A spin glass with unequal bonds on the diamond lattice, repeating every 16 sites

The infinite diamond lattice has sites (0,0,0), (1,1,1), repeated with periods (2,2,0), (2,0,2) and (0,2,2), with metric R² = x² + y² + z². Spins σ = ±1 have H = −Σ J σσ′, with bonds on the pairs at R² = 3. The couplings have periods (4,4,0), (4,0,4) and (0,4,4). A cell's sites are a (0,0,0), b (2,2,0), c (1,1,1), d (3,3,1), e (2,0,2), f (0,2,2), g (4,2,2), h (2,4,2), i (3,1,3), j (1,3,3), k (5,3,3), l (3,5,3), m (2,2,4), n (4,4,4), o (3,3,5), p (5,5,5). Two letters name a bond, which may cross into the next cell. Unless listed, J = 1.

Sample 1: J = −1 on bc, dh, ek, fl, fo; J = 2 on ei, eo, hp, mo; J = −3 on mp, np; J = 3 on bd, bl, ce, cf, dg, hl, im.
Sample 2: J = −1 on ad, bl, eo, fo, gi, gk, hl, im; J = 2 on ai, bd, bk, ek, hj, no, np; J = −3 on ac, dh, ei, ln; J = 3 on ce, dg.
Sample 3: J = −1 on ac, bl, dg, eo, fj; J = −2 on no; J = 2 on bd, fo, gi, hl, jm, mo; J = −3 on aj, ce; J = 3 on cf, dh, ek, fl, gk, gp, np.
Sample 4: J = −1 on bc, mo; J = −2 on no; J = 2 on aj, bd, bk, cf, ei, fl, gk, kn; J = −3 on ac, im; J = 3 on bl, eo, hp, ln, np.

Bound each sample's ground-state energy per cell, E₀, over all configurations of the infinite lattice.

Per cell, E = −S + 2W, where S is the sum of the strengths |J|, and W is that sum over the broken (positive) terms. A loop with a negative product of J is frustrated: it must break a bond. If such loops are weighted so that those through each term add to at most its strength, their total weight is at most W. Those tried here repeat no letter, and loops must close in the infinite lattice.

Sample 1 has S = 54. Its shortest candidates have 6 terms (acbkgi, acblhj, acekgd, acfomi, adbkei, adblfj, adgpmj, aieofj, bceigd, bceonl, bdgpnl, bkeofl, dgimjh, dgknlh, eigpno, eimpnk, fjmpnl, flhpmo), and the best weights give W ≥ 5. Breaking aj, ek, fo, gi, ln in every cell would pay for these, but gives aceompgd no break. Allowing up to 8, 10 terms (42, 184 candidates) gives 17/3, 6.
The certificate puts weight 1 on acfomi, adblfj, bdgpnl; 1/2 on bceigd, eimpnk, bdhpmiek, bceomjhl, dgknomjh, bkgieonphl. So E₀ ≥ −54 + 2·6 = −42.
Setting σ = −1 only on c, e, f, h, j, l, p, and reversing all spins with each step of (0,4,4), breaks ac, ei, fl, jm, ln, so W = 6 and E₀ = −42. The shortest loops proved 83% of W. A ground state can break terms with spare strength only at zero density, and here these are ce, cf, dg, eo, hl, hp, im, mp, np.

Sample 2 has S = 51. Its shortest candidates have 6 terms (acbkgi, acblhj, acekgd, acfomi, adgpmj, adhpmi, aieofj, aigphj, bceonl, bcfjhd, bcfonk, bdhpnk, bkeofl, bkgphl, ceknlf, dgimjh, eigpno, fjhpno, fjmpnl, gimonk), and the best weights give W ≥ 17/3. Breaking bc, gk in 2/3 of the cells and ad, aj, cf, eo, fl, fo, gi, hp, im, jm, kn, np in 1/3 of the cells would pay for these, but gives aceompgd only 2/3 of a break. Allowing up to 8, 10 terms (44, 200 candidates) gives 17/3, 6.
The certificate puts weight 1 on acekgd, bdhpnk; 1/2 on acfomi, acblhj, bkeofl, bcfjhd, eigpno, fjmpnl, dgimonlh, aiekbdgpmj. So E₀ ≥ −51 + 2·6 = −39.
Setting σ = +1 only on a, f, h, i, j, l breaks cf, eo, gk, hl, hp, jm, so W = 6 and E₀ = −39. The shortest loops proved 94% of W. Strength is spare on ac, ai, ce, dg, dh, ei, hj, ln, no.

Sample 3 has S = 57. Its shortest candidates have 6 terms (acbkgi, acblhj, acekgd, acflhd, acfomi, adblfj, aieofj, aigphj, bcfjhd, bcfonk, bkgphl, ceknlf, dgimjh, dgknlh, ekgpmo, fjmpnl, gimonk, hjmonl), and the best weights give W ≥ 16/3. Breaking ac, eo, hj, kn in 2/3 of the cells and ad, bk, bl, fj, hp, im, ln, mp in 1/3 of the cells would pay for these, but gives aigpnofj only 1/3 of a break. Allowing up to 8 terms (38 candidates) gives 6.
The certificate puts weight 1 on acflhd, bkgphl, ceknlf, dgimjh, ekgpmo, aigpnofj. So E₀ ≥ −57 + 2·6 = −45.
Setting σ = −1 only on b, c, d, f, h, l, n, p, and reversing all spins with each step of (4,0,4) or (0,4,4), breaks ad, ai, hj, hp, kn, mp, so W = 6 and E₀ = −45. The shortest loops proved 89% of W. Strength is spare on aj, bc, bd, ce, cf, dh, ei, ek, fl, fo, gk, jm, mo, no, np.

Sample 4 has S = 55. Its shortest candidates have 6 terms (acekgd, acflhd, acfomi, adhpmi, bceigd, bcfjhd, ceimjf, dgimjh, eigpno, eimpnk, ekgpmo, fjhpno, flhpmo, gimonk), and the best weights give W ≥ 9/2. Breaking ad, dh, ei, ek, fj, fo, gi, mo in 1/2 of the cells would pay for these, but gives acflnkgd only 1/2 of a break. Allowing up to 8 terms (34 candidates) gives 5.
The certificate puts weight 1 on eimpnk, eigpno; 1/2 on acfomi, acflhd, bcfjhd, fjhpno, acflnkgd, acbknomi. So E₀ ≥ −55 + 2·5 = −45.
Setting σ = +1 only on c, e, f, i, o, and reversing all spins with each step of (4,4,0), breaks ad, ai, fj, gi, mp, so W = 5 and E₀ = −45. The shortest loops proved 90% of W. Strength is spare on ac, aj, bd, bk, bl, ce, dg, eo, fl, gk, hl, hp, im, jm, ln, np.

All this took 0.8 s.